The order of the levels of a one-electron model of Ir

In the continuum in three dimensions, H = −½∇² + V(r) in atomic units, with V(r) = −(1 + 76/(1 + 4.3(e^(1.4r) − 1)))/r. The parameters are round model values. A level's label starts with its number of radial nodes plus ℓ + 1. In what order do the bound levels come, as 77 spin-½ particles fill them, and how short a proof does each step have?

Bounds are rounded outwards (lower ones down, upper ones up), and each staircase's heights away from the curve that it bounds, sometimes with an extra margin. Gaps between levels come from the printed numbers.

At a fixed energy ε, w = √r times the radial function obeys w″ = Qw in the variable ln r, with Q = (ℓ + ½)² + 2r²(V − ε). By Sturm's theorem its zeros count the sector's levels below ε, and raising Q can only remove zeros. So a staircase above Q can prove that one level is below ε, and a staircase below Q that the next is above. The table lists consecutive levels from a validated integration, leaving out the deepest, with the running number of states. It then gives the gap to the next level, between the middles of their intervals and relative to the lower one's binding energy, a separating ε, and the fewest steps found for the two staircases, with at most 60 each and round radii.

level | E between | states | gap | ε | steps
4s | −20.10 and −20.09 | 30 | 17% | – | none found
4p | −16.78 and −16.77 | 36 | 37% | −14 | 51 + 19
4d | −10.57 and −10.56 | 46 | 72% | −7 | 18 + 17
5s | −3.007 and −3.006 | 48 | 16% | – | none found
4f | −2.536 and −2.535 | 62 | 22% | – | none found
5p | −1.968 and −1.967 | 68 | 80% | −0.9 | 22 + 20
5d | −0.3840 and −0.3839 | 78 | 34% | – | none found
6s | −0.2539 and −0.2538 | 80 | 49% | – | none found
6p | −0.1306 and −0.1305 | 86 | 39% | – | none found
7s | −0.07993 and −0.07992 | 88 | – | – | –
In this model the 77 particles leave one place free in 5d.

Two of these pairs of staircases are written out below. On a step of height ±k², let a be k times its length in ln r. Then y = w′/w becomes k(y + k tanh a)/(k + y tanh a) for +k², and k(y − k tan a)/(k + y tan a) for −k². A finite first step starts w at y = k, and the last step adds a zero if it's entered with y < −k. A wall is an infinitely high step, which starts w at zero or ends the count. Each row gives the radius where a step ends, its height (proved in interval arithmetic), a, the new y and the zeros so far. The proof itself uses unrounded a and y.

For 4d < −7, Q = 6.25 − 2r + 14r² − 1520r/(43e^(1.4r) − 33), and a staircase above Q must give at least two zeros:
r | height | a | y | zeros
0.031 | 6.26 | – | 2.502 | 0
0.048 | 2.25 | 0.6558 | 1.717 | 0
0.062 | 0.57 | 0.1932 | 1.298 | 0
0.075 | −0.6 | 0.1474 | 0.9471 | 0
0.088 | −1.54 | 0.1984 | 0.6048 | 0
0.105 | −2.37 | 0.2719 | 0.1583 | 0
0.125 | −3.3 | 0.3167 | −0.4250 | 0
0.15 | −4.2 | 0.3736 | −1.337 | 0
0.23 | −5.1 | 0.9653 | −31.81 | 0
0.4 | −6.69 | 1.431 | 0.5800 | 1
0.47 | −5.87 | 0.3907 | −0.3804 | 1
0.53 | −4.93 | 0.2668 | −1.036 | 1
0.6 | −3.6 | 0.2354 | −1.715 | 1
0.68 | −1.81 | 0.1684 | −2.482 | 1
0.79 | 1.03 | 0.1522 | −3.692 | 1
0.96 | 6.17 | 0.4841 | −7.762 | 1
1.5 | 27.59 | 2.344 | 5.779 | 2
∞ | wall | – | – | 2

For 5s > −7, Q = 0.25 − 2r + 14r² − 1520r/(43e^(1.4r) − 33), and a staircase below Q must give at most four zeros:
r | height | a | y | zeros
0.00094 | 0.1 | – | 0.3162 | 0
0.0022 | −0.1 | 0.2689 | 0.1796 | 0
0.0036 | −0.3 | 0.2697 | 0.02582 | 0
0.005 | −0.5 | 0.2323 | −0.1402 | 0
0.0069 | −0.8 | 0.2881 | −0.4250 | 0
0.0099 | −1.2 | 0.3955 | −1.053 | 0
0.015 | −1.9 | 0.5727 | −3.827 | 0
0.037 | −4.4 | 1.894 | 0.3782 | 1
0.047 | −5.4 | 0.5559 | −0.9677 | 1
0.063 | −6.7 | 0.7584 | −5.296 | 1
0.135 | −10.6 | 2.481 | −1.223 | 2
0.61 | −13.2 | 5.480 | 1.887 | 4
0.73 | −9.4 | 0.5506 | 0.003302 | 4
0.84 | −6.6 | 0.3606 | −0.9649 | 4
1 | −3.6 | 0.3308 | −1.959 | 4
1.25 | 1.4 | 0.2640 | −2.886 | 4
∞ | 10.7 | – | k ≈ 3.271 | 4

For 5p < −0.9, Q = 2.25 − 2r + 1.8r² − 1520r/(43e^(1.4r) − 33), and a staircase above Q must give at least four zeros:
r | height | a | y | zeros
0.01 | 2.3 | – | 1.517 | 0
0.017 | 0.8 | 0.4746 | 1.093 | 0
0.0235 | −0.1 | 0.1024 | 0.7825 | 0
0.029 | −0.9 | 0.1995 | 0.5063 | 0
0.035 | −1.5 | 0.2303 | 0.1997 | 0
0.041 | −2.1 | 0.2293 | −0.1342 | 0
0.048 | −2.7 | 0.2590 | −0.5821 | 0
0.058 | −3.4 | 0.3489 | −1.416 | 0
0.105 | −4.3 | 1.231 | 7.828 | 1
0.135 | −7.4 | 0.6836 | 1.678 | 1
0.17 | −8.8 | 0.6838 | −0.5064 | 1
0.31 | −10 | 1.900 | 5.960 | 2
0.54 | −12.3 | 1.946 | −4.488 | 2
0.93 | −9.3 | 1.658 | 1.705 | 3
1.1 | −7.7 | 0.4659 | 0.2367 | 3
1.3 | −5.8 | 0.4023 | −0.7565 | 3
1.45 | −4.3 | 0.2264 | −1.347 | 3
1.65 | −2.4 | 0.2002 | −2.018 | 3
1.95 | 0.5 | 0.1181 | −2.912 | 3
2.4 | 4.8 | 0.4549 | −4.560 | 3
3.5 | 16.4 | 1.528 | 35.47 | 4
∞ | wall | – | – | 4

For 5d > −0.9, Q = 6.25 − 2r + 1.8r² − 1520r/(43e^(1.4r) − 33), and a staircase below Q must give at most two zeros:
r | height | a | y | zeros
0.034 | 1.91 | – | 1.382 | 0
0.046 | 0.72 | 0.2565 | 1.132 | 0
0.056 | −0.16 | 0.07868 | 0.8998 | 0
0.067 | −1.04 | 0.1829 | 0.6114 | 0
0.077 | −1.76 | 0.1846 | 0.3349 | 0
0.088 | −2.47 | 0.2099 | 0.0001755 | 0
0.1 | −3.17 | 0.2276 | −0.4122 | 0
0.115 | −3.94 | 0.2774 | −1.039 | 0
0.135 | −4.82 | 0.3520 | −2.234 | 0
0.165 | −5.88 | 0.4866 | −6.858 | 0
0.29 | −8.16 | 1.611 | 1.057 | 1
0.71 | −8.65 | 2.633 | 3.371 | 2
0.84 | −7.24 | 0.4524 | 1.282 | 2
0.97 | −6.17 | 0.3574 | 0.2972 | 2
1.1 | −4.99 | 0.2809 | −0.3346 | 2
1.25 | −3.75 | 0.2475 | −0.8616 | 2
1.45 | −2.3 | 0.2251 | −1.390 | 2
1.7 | −0.36 | 0.09544 | −1.859 | 2
2.15 | 2.06 | 0.3371 | −2.405 | 2
∞ | 6.37 | – | k ≈ 2.524 | 2